Two electrons on a 4-sphere, between two solvable couplings

Two electrons on the surface of a 4-sphere in ℝ⁵ have H = −½(∇₁² + ∇₂²) + V, with V = 15/r along the chord r, for unit radius. For a radius of 15 bohr the energy is E/225 hartree. E is the lowest level of symmetry ¹D°, whose states are functions of r times (x₁y₂ − x₂y₁)(z₁ − z₂) + (x₁z₂ − x₂z₁)(y₁ − y₂).

Bounds are rounded outwards (lower ones down, upper ones up), and λ's fraction of the way between the solvable couplings is rounded down. Relative errors come from the printed numbers.

Write the state as f(r) times the free state with orbital momenta 1 and 2. On f, H = 7 + K + V, and means ⟨…⟩ have the weight r⁷(4 − r²)² on [0, 2]. Here Krᵏ = ¼k(k + 12) rᵏ − k(k + 6) rᵏ⁻². With V = λ/r and ε = E − 7, f = Σcₖrᵏ needs k(k + 6)cₖ = λcₖ₋₁ + [¼(k − 2)(k + 10) − ε]cₖ₋₂, with c₀ = 1.

To end at degree 2 the series needs ε = 7, and then c₁ = (1/7)λ, c₂ = −7/16 + (1/112)λ² and c₃ = −(109/3024)λ + (1/3024)λ³. The largest zero of c₃, λ² = 109, λ ≈ 10.44031, gives the nodeless ground state f ≈ 1 + 1.491r + 0.5357r².

To end at degree 3 the series needs ε = 45/4, and then c₁ = (1/7)λ, c₂ = −45/64 + (1/112)λ², c₃ = −(827/12096)λ + (1/3024)λ³ and c₄ = 153/2048 − (643/241920)λ² + (1/120960)λ⁴. The largest zero of c₄, λ² = 643/4 + √16804, λ ≈ 17.04055, gives likewise f ≈ 1 + 2.434r + 1.890r² + 0.4713r³.

ε(λ) is concave, being a minimum of linear functions, and λ = 15 lies at least 0.69083 of the way from 10.44031 to 17.04055, so ε ≥ 7 + 0.69083 × 17/4 ≥ 9.936. The two exact states, used as trial states, give the tangents 7 + 4.55969 × 0.652379 ≤ 9.9747 and 45/4 − 2.04055 × 0.636274 ≤ 9.9517, whose slopes are their means of 1/r.

At λ = 15 itself, take ε = 9.77, the best from a scan, and stop at degree 3, working with exact coefficients and rounding only for display:
f ≈ 1 + (15/7)r + 1.3983r² + 0.25938r³
(K + V − 9.77)f ≈ 0.01732r² + 0.3839r³.
Both are positive, so Barta gives ε ≥ 9.77.
With 12.05 and degree 2:
f ≈ 1 + (15/7)r + 1.2558r²
(K + V − 12.05)f ≈ −0.02009r − 6.342r².
Their signs differ everywhere, so the mean energy is lower and ε ≤ 12.05.

⟨Krᵏ⟩ = 0 and ⟨r⟩ = 640/429 give ⟨r²⟩ = 16/7, ⟨r³⟩ = 512/143, ⟨r⁴⟩ = 40/7, ⟨r⁵⟩ = 2048/221 and ⟨r⁶⟩ = 320/21. So Barta's unrounded f has ⟨f²⟩ ≈ 72.867, mean 9.77 + 0.1772949 and variance 0.001098. The series ends at degree 4 with one change of sign at λ ≈ 12.01, where the second level is therefore at least 16, and it rises with λ, so Temple subtracts 0.001098/(16 − 9.9472949).

Against the estimate ε ≈ 9.94716152 from 14 powers:
method | ε | relative error
chord | ≥ 9.936 | 0.11%
series of degree 3 | ≥ 9.77 | 1.8%
Temple | ≥ 9.947113 | 0.00049%
better tangent | ≤ 9.9517 | 0.046%
series of degree 2 | ≤ 12.05 | 21%
mean of Barta's f | ≤ 9.94730 | 0.0014%
Hence 16.947113 ≤ E ≤ 16.94730.